Sums of squares for the gap of a qutrit chain with a matrix-product ground state

On an infinite chain with the states |0⟩, |1⟩, |2⟩, Ω has amplitudes ⋯A(s₁)A(s₂)⋯, where
A(0) = [[1,0,0], [0,−1,0], [0,0,2]]
A(1) = [[0,0,0], [1,0,0], [0,1,0]]
A(2) = [[0,2,0], [0,0,−1], [0,0,0]]
In H = Σhᵢ, each h projects 3 adjacent sites on the kernel of their density matrix in Ω. Bound the bulk gap Δ.

All bounds are rounded outwards (lower ones down, upper ones up). The percentage width comes from the printed bounds.

The entries of A(s₁)A(s₂)A(s₃) give the 3-site states that occur in Ω:
(1,1): |000⟩ + 2|021⟩ − 2|201⟩ + 2|210⟩
(1,2): 2|002⟩ − 2|020⟩ + 2|200⟩ + 4|212⟩ − 2|221⟩
(1,3): −2|022⟩ + 2|202⟩ − 4|220⟩
(2,1): |001⟩ − |010⟩ + |100⟩ + 2|121⟩ − |211⟩
(2,2): −|000⟩ − 2|012⟩ + |021⟩ + 2|102⟩ − 2|120⟩ − 2|201⟩ + |210⟩
(2,3): −|002⟩ + 2|020⟩ − 2|122⟩ − 4|200⟩ + |212⟩
(3,1): 2|011⟩ − |101⟩ + |110⟩
(3,2): 4|001⟩ − 2|010⟩ + |100⟩ + 2|112⟩ − |121⟩
(3,3): 8|000⟩ − 2|012⟩ + |102⟩ − 2|120⟩
They span 9 of 27 dimensions. Products of length 2 span all 3×3 matrices and 3 sites have exactly 9 zero-energy states. So on any longer stretch those differ only by their end indices, and Ω is the infinite chain's only one. The range of h, split into the parts P that it does not mix, is the orthogonal complement, spanned by these orthogonal vectors (squared norms in brackets):
P₁: φ₁ = |111⟩ (1)
P₂: φ₂ = |222⟩ (1)
P₃: φ₃ = |012⟩ − |120⟩ (2); φ₄ = |021⟩ − |210⟩ (2); φ₅ = |012⟩ + 2|021⟩ + 4|102⟩ + |120⟩ + 4|201⟩ + 2|210⟩ (42); φ₆ = 14|000⟩ + 46|012⟩ − 34|021⟩ + 72|102⟩ + 46|120⟩ − 61|201⟩ − 34|210⟩ (15645)
P₄: φ₇ = |001⟩ + |010⟩ − |112⟩ (3); φ₈ = |010⟩ + |112⟩ − |211⟩ (3); φ₉ = |010⟩ + |100⟩ + |112⟩ + |121⟩ + 2|211⟩ (8); φ₁₀ = 8|001⟩ − |010⟩ − 33|100⟩ + 7|112⟩ + 15|121⟩ + 6|211⟩ (1464)
P₅: φ₁₁ = |020⟩ − |122⟩ + |200⟩ (3); φ₁₂ = |020⟩ + |122⟩ − |221⟩ (3); φ₁₃ = |002⟩ + |020⟩ + |122⟩ + |212⟩ + 2|221⟩ (8); φ₁₄ = 33|002⟩ + |020⟩ − 7|122⟩ − 8|200⟩ − 15|212⟩ − 6|221⟩ (1464)
P₆: φ₁₅ = |101⟩ + |110⟩ (2); φ₁₆ = |011⟩ + |101⟩ − |110⟩ (3)
P₇: φ₁₇ = |022⟩ + |202⟩ (2); φ₁₈ = |022⟩ − |202⟩ − |220⟩ (3)

The transfer map E(X) = ΣA(s)XA(s)ᵀ is [[1,4,0], [1,1,1], [0,1,4]] on X₁₁,X₂₂,X₃₃, [[−1,−2], [1,−2]] on X₁₂,X₂₃ (likewise transposed) and 2 on X₁₃ (likewise transposed). From (x − 2)²(x² + 3x + 4)²(x³ − 6x² + 4x + 13) = 0 its top eigenvalue is λ = 4.439, with left eigenvector L = diag(1, 3.439, 7.829) and right R = diag(1, 0.8598, 1.957). The next in modulus is 2.66, so the correlation length is 1.95.

Upper bound. Superpose, with phases zˣ = e^(ikx), the states in which site x has B in place of A, where B(0) = e₂₂ − 4e₃₃, B(1) = 0, B(2) = −3e₂₃ in matrix units eᵢⱼ. A term of H feels only the copies with B under it, and each φ with N ≠ 0 contributes (from unrounded λ, L and R, here and below):
φ | N = ⟨φ|BAA + zABA + z²AAB⟩ | tr(N†LNR)/‖φ‖²
φ₃ | (2−2z²)e₂₂ + (4+6z−10z²)e₃₃ | 1176.4 − 551.62 cos k − 624.74 cos 2k
φ₄ | (−4+3z+z²)e₂₂ | 38.444 − 26.615 cos k − 11.829 cos 2k
φ₅ | 8ze₁₁ + (−18+22z)e₂₂ + (4−10z+10z²)e₃₃ | 137.22 − 157.92 cos k + 29.186 cos 2k
φ₆ | −122ze₁₁ + (404−332z+140z²)e₂₂ + (−40−572z−100z²)e₃₃ | 388.15 + 88.584 cos k + 29.217 cos 2k
φ₇ | −ze₂₁ + (−4−8z+2z²)e₃₂ | 189.63 + 71.802 cos k − 35.901 cos 2k
φ₈ | 4e₂₁ + (4+2z²)e₃₂ | 63.220 + 35.901 cos 2k
φ₉ | −5e₂₁ + (4−4z+z²)e₃₂ | 38.515 − 33.657 cos k + 6.7315 cos 2k
φ₁₀ | (−27−8z)e₂₁ + (−68−76z+31z²)e₃₂ | 54.101 + 26.874 cos k − 19.385 cos 2k
φ₁₁ | −2ze₁₂ + (−14+14z+10z²)e₂₃ | 1105.1 − 251.31 cos k − 628.27 cos 2k
φ₁₂ | (6z+2z²)e₁₂ + (−2+6z−10z²)e₂₃ | 325.60 − 316.23 cos k + 89.753 cos 2k
φ₁₃ | (−12z+2z²)e₁₂ + (2+7z−10z²)e₂₃ | 144.65 − 99.400 cos k − 33.657 cos 2k
φ₁₄ | (52z+18z²)e₁₂ + (82−25z−170z²)e₂₃ | 168.45 + 21.331 cos k − 128.19 cos 2k
φ₁₅ | ze₃₁ | 3.9144
φ₁₆ | (−4+z)e₃₁ | 44.364 − 20.877 cos k
φ₁₇ | −2ze₁₃ | 3.9144
φ₁₈ | (14z−20z²)e₁₃ | 388.83 − 365.35 cos k
The sum 4270.5 − 1614.4 cos k − 1291.2 cos 2k, over λ³tr(LR) = 1686.8, is the energy per site: 0.8092 at k = 0. Less their component −1.23 along Ω, copies 0,1,2,3 sites apart overlap by 2.09, 0.595, 0.294, 0.192, and the Fourier sum of all overlaps is the squared norm per site, 4.813. So Δ ≤ 0.169. The single mode Σₓe^(ikx)(Oₓ − ⟨O⟩)Ω with O = |0⟩⟨0| and k = 0 gives 0.247. Optimizing B on 1, 2, 3, 4 sites (18, 54, 162, 486 parameters, 2 s) gives Δ ≤ 0.168, 0.145, 0.125, 0.120 at k = 0.

Lower bounds. Let εₘ be the least nonzero level of m consecutive terms with open ends. Terms more than 2 apart commute, so their products are ≥ 0, and ‖h‖ ≤ 1. Squaring the block and adding its translates, as Knabe did, then gives Δ ≥ (mεₘ − 2²)/(m − 2), which no length below makes positive. More flexibly, a semidefinite program makes Σᵢⱼhᵢhⱼ/(m − |i − j|) − γΣhᵢ/m + Y⊗1 − 1⊗Y ≥ 0 on the block, where Y acts on the excited states of m − 1 terms, within each class of strings that they connect. Over all translates Y cancels and only distant products are missing, so H² ≥ γH and Δ ≥ γ.
m | largest matrix | εₘ ≥ | unknowns in Y | γ | seconds
3 | 51 | 0.0723 | 458 | fails (≈ −0.24) | 0.3
4 | 141 | 0.0773 | 4210 | 0.0553 | 21
5 | 393 | 0.0825 | – | not run | 0.4

What mattered at m = 4. Each version of that inequality is limited by a worst block state (uncertified), whose products at distance 0, 1, … add up to about the best γ, in units of its energy. With Y = 0 it has 20, 30, 30, 20% of its energy on successive terms (averaged over degenerate states), whereas Y forces equal shares.
version | % of its energy in the leading parts of h | products by distance | γ
Y = 0 | P₃: 37, P₄: 28, P₅: 28, P₆: 2, the rest: 5 | 1.000, −0.544, −0.852, 0.079 | none
no products beyond distance 2 | P₃: 41, P₄: 27, P₅: 27, P₆: 1, the rest: 4 | 1.000, −0.746, −0.475 | none
full | P₃: 46, P₄: 25, P₅: 25, P₆: 2, the rest: 2 | 1.0000, −0.5574, −0.5538, 0.1667 | 0.0553
The best trial state puts <1, <1, 40, 27, 27, 3, 3% of its energy in P₁, P₂, P₃, P₄, P₅, P₆, P₇.

So 0.0553 ≤ Δ ≤ 0.120, a width of 54% of the upper bound. A ring of 9 sites has gap 0.0989 (uncertified).